Building the Kantorovich potential of three electrons on 10 sites of a square lattice

A finite lattice model has three electrons, at most one per site. The sites are A (1,0), B (2,0), C (1,1), D (2,1), E (0,2), F (1,2), G (2,2), H (3,2), J (1,3), K (2,3):

    A B
    C D
  E F G H
    J K

The Coulomb pair energy 36/r is rounded to w = 36, 25, 18, 16, 13, 12, 11 at squared distances r² = 1, 2, 4, 5, 8, 9, 10. The mean occupations are ρ = A 0.45, B 0.15, C 0.5, D 0.15, E 0.15, F 0.45, G 0.2, H 0.25, J 0.45, K 0.25. A plan is a mixture of configurations (lists of occupied sites) with these means, and V is the least mean repulsion of any plan. No quantum state with these occupations has less.

The pair energies are
   B  C  D  E  F  G  H  J  K
A 36 36 25 16 18 16 13 12 11
B    25 36 13 16 18 16 11 12
C       36 25 36 25 16 18 16
D          16 25 36 25 16 18
E             36 18 12 25 16
F                36 18 36 25
G                   36 25 36
H                      16 25
J                         36

Given any potential u on the sites, call a configuration's repulsion minus its sum of u its net energy. If c is the lowest of the 120 net energies, averaging gives V ≥ c + Σ u_i ρ_i. Start from u = 0. The lowest configurations are AEH, AHJ, BEH, BEK, so V ≥ c = 16 + 13 + 12 = 41.

If every lowest configuration has at most k electrons in a set S, but ρ(S) > k, raising u on S by δ gains δ(ρ(S) − k), until a fuller configuration ties. Each step scans many sets for an S with a large gain. It lists the configurations that are lowest, then one that ties with them soonest and its present net energy.
1. S = CDFG has ρ = 1.3 but gets none from AEH, AHJ, BEH, BEK. AFH has 1 there, at 49, so δ = 8. Now u = (0, 0, 8, 8, 0, 8, 8, 0, 0, 0), c = 41, V ≥ 51.4.
2. S = CDFG has ρ = 1.3 but gets at most 1 from AEH, AFH, AHJ, BEG, BEH, BEK. ADF has 2 there, at 68 − 8 − 8 = 52, so δ = 11. Now u = (0, 0, 19, 19, 0, 19, 19, 0, 0, 0), c = 30, V ≥ 54.7.
3. S = ABCEFJK has ρ = 2.4 but gets at most 2 from ADF, AFH, BCG, BEG, CEG, CGJ, DFH, DFK. BCK has 3 there, at 53 − 19 = 34, so δ = 4. Now u = (4, 4, 23, 19, 4, 23, 19, 0, 4, 4), c = 22, V ≥ 56.3.
4. S = EFJ has ρ = 1.05 but gets at most 1 from ADF, AFH, BCG, BCK, BEG, BFK, CEG, CGJ, DFK. DEJ has 2 there, at 57 − 19 − 4 − 4 = 30, so δ = 8. Now u = (4, 4, 23, 19, 12, 31, 19, 0, 12, 4), c = 14, V ≥ 56.7.
5. S = ACEFJK has ρ = 2.25 but gets at most 2 from ADF, AFH, BEG, BFK, CEG, CGJ, DEJ, DFK. AFK has 3 there, at 54 − 4 − 31 − 4 = 15, so δ = 1. Now u = (5, 4, 24, 19, 13, 32, 19, 0, 13, 5), c = 12, V ≥ 56.95.
6. S = ABCDHJK has ρ = 2.2 but gets at most 2 from ADF, AFH, AFK, BFK, CEG, CGJ, DEJ, DFK. BCJ has 3 there, at 54 − 4 − 24 − 13 = 13, so δ = 1. Now u = (6, 5, 25, 20, 13, 32, 19, 1, 14, 6), c = 10, V ≥ 57.15.
7. S = ACE has ρ = 1.1 but gets at most 1 from ADF, AFH, AFK, BCJ, BFK, CGJ, CHJ, DEJ, DFK. CEG has 2 there, at 68 − 25 − 13 − 19 = 11, so δ = 1. Now u = (7, 5, 26, 20, 14, 32, 19, 1, 14, 6), c = 9, V ≥ 57.25.

The lowest configurations can now be mixed into ρ, and such a plan attains the bound:
probability | configuration | repulsion | sum of u
0.25 | AFK | 18 + 11 + 25 = 54 | 45
0.15 | BCJ | 25 + 11 + 18 = 54 | 45
0.15 | CHJ | 16 + 18 + 16 = 50 | 41
0.1 | ADF | 25 + 18 + 25 = 68 | 59
0.1 | AFH | 18 + 13 + 18 = 49 | 40
0.1 | CEG | 25 + 25 + 18 = 68 | 59
0.1 | CGJ | 25 + 18 + 25 = 68 | 59
0.05 | DEJ | 16 + 16 + 25 = 57 | 48
Hence V = 0.25·54 + 0.15·54 + 0.15·50 + 0.1·68 + 0.1·49 + 0.1·68 + 0.1·68 + 0.05·57 = 57.25, which is 36.04 below the mean field, Σ_{i<j} w_ij ρ_i ρ_j ≈ 93.29. Relative to that 36.04, the gap was 45% initially, 7.1% after step 2, 1.5% after step 4 and 0.28% after step 6.

Other starting points would have given:
trial potential | u, rounded | lowest | V ≥ | gap
the Hartree potential Σ_{j≠i} w_ij ρ_j | 52, 59, 66, 73, 62, 72, 76, 51, 56, 61 | BEG | 38.3 | 53%
the Fermi–Amaldi potential, 2/3 of Σ_{j≠i} w_ij ρ_j | 35, 39, 44, 49, 41, 48, 51, 34, 38, 41 | BEG | 42.75 | 40%
the potential of ρ less the one unit of charge nearest the site (its own first) | 32, 31, 48, 43, 36, 52, 47, 31, 37, 35 | AFH, CHJ | 54.85 | 6.7%